Closed walks for free fermions on a triangular prism

Each site has one fermion mode, and the number of particles is free. Enclose the lowest eigenvalue E₀ of
  (a) H = (−c₁†c₂ − c₁†c₃ − c₁†c₄ − c₂†c₃ − c₂†c₅ − c₃†c₆ − c₄†c₅ − c₄†c₆ − c₅†c₆ + h.c.) − c₁†c₁ − c₂†c₂ − c₃†c₃ − c₄†c₄ − c₅†c₅ − c₆†c₆
  (b) H = (c₁†c₂ + c₁†c₃ − 2c₁†c₄ + c₂†c₃ − 2c₂†c₅ − 2c₃†c₆ + c₄†c₅ + c₄†c₆ + c₅†c₆ + h.c.)
  (c) H = (−3c₁†c₂ − 3c₁†c₃ − c₁†c₄ − 3c₂†c₃ − c₂†c₅ − c₃†c₆ − 3c₄†c₅ − 3c₄†c₆ − 3c₅†c₆ + h.c.) + c₁†c₁ + c₂†c₂ + c₃†c₃ + c₄†c₄ + c₅†c₅ + c₆†c₆

Bounds, including intermediate ones, are rounded outwards (lower ones down, upper ones up). Percentages come from the rounded numbers as printed.

(a) Let T be the one-particle matrix. Filling its negative levels gives E₀ = (tr T − S)/2, with S = tr |T|. S is bounded through the traces of powers of T, which are sums over closed walks. Here tr T = −6. Applied to each site's unit vector, T, T² and T³ give
  site 1 (and 2, 3, 4, 5, 6, in another order): (−1, −1, −1, −1, 0, 0), (4, 3, 3, 2, 2, 2), (−12, −12, −12, −10, −9, −9)
Their squared norms add up to tr T² = 6·4 = 24, tr T⁴ = 6·46 = 276 and tr T⁶ = 6·694 = 4164. By Hölder's inequality, √((tr T²)³/tr T⁴) ≤ S ≤ √(n tr T²) for n sites. That is √(24³/276) ≤ S ≤ √(6·24), or 7.0772 ≤ S ≤ 12.

By the rows' sums of absolute values, every level has a size x between 0 and 4. Sum over the levels a polynomial that is nonnegative there, and whose only odd power is x:
  (x − 1)²(4 − x)(x + 6) = −x⁴ + 27x² − 50x + 24, so S ≤ (−276 + 27·24 + 24·6)/50 = 10.32
  (x² − 5x + 4)²(x² + 10x + 29) = x⁶ − 38x⁴ + 573x² − 1000x + 464, so S ≤ (4164 − 38·276 + 573·24 + 464·6)/1000 = 10.212
  x(2x − 3)²(4 − x)(28x² + 196x + 363) = −112x⁶ + 2440x⁴ − 13635x² + 13068x, so S ≥ (112·4164 − 2440·276 + 13635·24)/13068 = 3338/363 ≥ 9.1955
Finally, E₀ = (−6 − S)/2.

Hence −8.106 ≤ E₀ ≤ −7.5977, a gap of 11% of the upper bound's depth below the spectrum's mean (at −3). Numerically (uncertified) E₀ ≈ −8.0000, so the upper bound has 79% of the slack.

(b) Here tr T = 0. Applied to each site's unit vector, T, T² and T³ give
  site 1 (and 2, 3, 4, 5, 6): (0, 1, 1, −2, 0, 0), (6, 1, 1, 0, −4, −4), (2, 15, 15, −20, −6, −6)
So tr T² = 6·6 = 36, tr T⁴ = 6·70 = 420 and tr T⁶ = 6·926 = 5556. By Hölder's inequality, √(36³/420) ≤ S ≤ √(6·36), or 10.5397 ≤ S ≤ 14.6970.

Now x ≤ 4:
  (2x − 3)²(4 − x)(x + 7) = −4x⁴ + 139x² − 363x + 252, so S ≤ (−4·420 + 139·36 + 252·6)/363 = 1612/121 ≤ 13.3224
  (x² − 5x + 5)²(x² + 10x + 30) = x⁶ − 35x⁴ + 575x² − 1250x + 750, so S ≤ (5556 − 35·420 + 575·36 + 750·6)/1250 = 12.8448
  x(x − 3)²(4 − x)(5x² + 50x + 147) = −5x⁶ + 188x⁴ − 3051x² + 5292x, so S ≥ (5·5556 − 188·420 + 3051·36)/5292 = 4888/441 ≥ 11.0839
Finally, E₀ = −S/2.

Hence −6.4224 ≤ E₀ ≤ −5.5419, a gap of 16% of the upper bound's depth below the spectrum's mean (at 0). Numerically E₀ ≈ −6.0000, so the upper bound has 52% of the slack.

(c) Here tr T = 6. Applied to each site's unit vector, T, T² and T³ give
  site 1 (and 2, 3, 4, 5, 6): (1, −3, −3, −1, 0, 0), (20, 3, 3, −2, 6, 6), (4, −72, −72, −58, −9, −9)
So tr T² = 6·20 = 120, tr T⁴ = 6·494 = 2964 and tr T⁶ = 6·13910 = 83460. By Hölder's inequality, √(120³/2964) ≤ S ≤ √(6·120), or 24.1453 ≤ S ≤ 26.8329.

Now x ≤ 8:
  (x − 4)²(8 − x)(x + 16) = −x⁴ + 176x² − 1152x + 2048, so S ≤ (−2964 + 176·120 + 2048·6)/1152 = 2537/96 ≤ 26.4271
  (x² − 9x + 19)²(x² + 18x + 100) = x⁶ − 105x⁴ + 6105x² − 27702x + 36100, so S ≤ (83460 − 105·2964 + 6105·120 + 36100·6)/27702 ≤ 26.0429
Finally, E₀ = (6 − S)/2.

Hence −10.0215 ≤ E₀ ≤ −9.0726, a gap of 7.9% of the upper bound's depth below the spectrum's mean (at 3). Numerically E₀ ≈ −10.0000, so the upper bound has 98% of the slack.